The terms of spin 5/2 of h⁷ with Coulomb repulsion on a sphere: a test of Hund's first rule by pair counting

Seven electrons occupy the 22 states of one l = 5 shell, without spin–orbit coupling. With n_λ the number of pairs of orbital angular momentum λ,
H = 100 n₀ + 24 n₁ + 26 n₂ + n₃ + 4 n₄ − 11 n₅ − 5 n₆ − 16 n₇ − 5 n₈ − 14 n₉ + 21 n₁₀,
scaled and rounded from Coulomb repulsion on a sphere's surface, less its monopole part. Bound E, the lowest of the 286 terms of spin 5/2, and compare it with the term that Hund's rules pick.

Bounds are rounded outwards (lower ones down, upper ones up), the certificate's collected terms down, and the distance to Hund's term up. Gaps and percentages come from the printed numbers.

Hund's term ⁸T occurs once and contains the determinant with m = 5, 4, 3, 2, 1, 0, −1 up. That has n₁ = 9/11, n₃ = 21/11, n₅ = 46/13, n₇ ≈ 5.79 and n₉ ≈ 8.95, so, from the unrounded numbers, E(⁸T) ≈ −235.23. Likewise m = 5, 4, 3, 2, 1, 0 up and m = 5 down is a ⁶Z state with n₁ = 3/11, n₃ ≈ 1.04, n₅ ≈ 2.39, n₆ = 21/68, n₇ ≈ 5.03, n₈ = 49/38, n₉ ≈ 8.76 and n₁₀ ≈ 1.90, so, from the unrounded numbers, E ≤ −189.9.

Minimizing ⟨H⟩ over mean n_λ ≥ 0, under conditions that every state obeys, bounds E from below. Of the 21 pairs, spin 5/2 makes Y = n₁ + n₃ + n₅ + n₇ + n₉ = S(S + 1)/2 + 3·7·5/8 = 35/2 triplets. So E ≥ −297.5, at n₆ = 7/2 and n₇ = 35/2. The squares of the charge and spin multipoles of rank k ≤ 10 can't be negative: G_k = 7 + 2 Σ R_k n_λ ≥ 0 and G′_k = 21 + 2 (Σ_(λ odd) − 3 Σ_(λ even)) R_k n_λ ≥ 0, with the 6j symbol R_k = 11(−1)^λ{5 5 λ; 5 5 k}. With v particles unpaired (the seniority), the quasi-spin Casimir gives n₀ = (7 − v)(17 − v)/44. The levels divide into 32 with v = 5 and 254 with v = 7, so n₀ ≤ 6/11.

Each step imposes the violated condition that raises the bound most. Bounds come from the unrounded minima.
1. G₂ = 7 + (390 n₀ + 351 n₁ + 277 n₂ + 176 n₃ + 60 n₄ − 55 n₅ − 149 n₆ − 198 n₇ − 174 n₈ − 45 n₉ + 225 n₁₀)/195 is −13.4 there. Imposing G₂ ≥ 0 gives E ≥ −263.3, at n₆ = 7/2, n₇ ≈ 0.366 and n₉ ≈ 17.13. In its place, G₆ (which was −6.5) would give −286.0 and G₇ (which was −3.1) would give −288.0.
2. G₄ = 7 + (234 n₀ + 156 n₁ + 36 n₂ − 69 n₃ − 107 n₄ − 60 n₅ + 36 n₆ + 96 n₇ + 36 n₈ − 108 n₉ + 36 n₁₀)/117 is −7.44 there. Imposing G₄ ≥ 0 gives E ≥ −231.7, at n₃ ≈ 2.608, n₆ = 7/2, n₇ ≈ 4.134 and n₉ ≈ 10.758. In its place, G₃ (which was −6.1) would give −252.5, G₅ (which was −5.5) would give −260.7 and G′₃ (which was −2.7) would give −263.1.
3. G₆ = 7 + (13260 n₀ + 3978 n₁ − 5066 n₂ − 5032 n₃ + 2040 n₄ + 5015 n₅ − 1271 n₆ − 4878 n₇ + 4614 n₈ − 1665 n₉ + 225 n₁₀)/6630 is −1.39 there. Imposing G₆ ≥ 0 gives E ≥ −229.5, at n₃ ≈ 2.48, n₅ ≈ 1.20, n₆ = 7/2, n₇ ≈ 3.88 and n₉ ≈ 9.94. In its place, G₃ (which was −0.012) would give −231.7.
Now all 21 hold. For a certificate, subtract the conditions with rounded multipliers, collect terms, and give all 21 pairs the lowest coefficient:
H ≥ H − 12.5 G₂ − 4.93 G₄ − 1.61 G₆ + 9.51 (Y − 35/2)
≥ −299.705 + 61.920 n₀ + 3.470 n₁ + 7.956 n₂ + 3.357 n₃ + 4.167 n₄ + 3.346 n₅ + 3.343 n₆ + 3.341 n₇ + 3.516 n₈ + 3.349 n₉ + 5.005 n₁₀
≥ −299.705 + 21·3.341 ≥ −229.6. The unrounded certificate, which isn't printed, proves the stronger −229.5.

The best S = 5/2 vector in 310 determinants, with n_λ ≈ 0.02, 0.61, 0.26, 1.32, 0.63, 2.58, 1.02, 4.71, 1.13, 8.27, 0.44, gives E ≤ −193.5. Its excess of 36.1 over −229.6 comes from the certificate's terms (multiplier times value in the unrounded state), led by 12.5·1.20 for G₂ (42%), 4.93·2.29 for G₄ (31%), 1.61·3.42 for G₆ (15%), 58.579·0.0230 for n₀ (4%) and 4.615·0.258 for n₂ (3%). The linear program (4 ms) leaves a gap of 86% of 41.8, that vector's distance to ⁸T. For O cubic in the fermion operators, O†O + OO† ≥ 0 has no three-body part. These T1 and T2 conditions (0.2 s) raise the bound to −211.0 (gap 42%).
So 24.2 ≤ E − E(⁸T) ≤ 41.8, with the lower bound from the run with T1 and T2, whose own certificate isn't printed. The terms of spin 5/2 obey Hund's first rule, as is proved from step 2 on.

Lower and upper bounds on the lowest term of each spin, measured from ⁸T:
S | how many | linear program | + T1, T2 | at most
7/2 | 24 | −27.5 | −14.1 | 0.0
5/2 | 286 | 5.7 | 24.2 | 41.8
3/2 | 1,114 | 29.6 | 52.4 | 71.3
1/2 | 1,512 | 45.9 | 69.4 | 87.8
The ground state has S = 7/2, and a change of spin costs at least 24.2.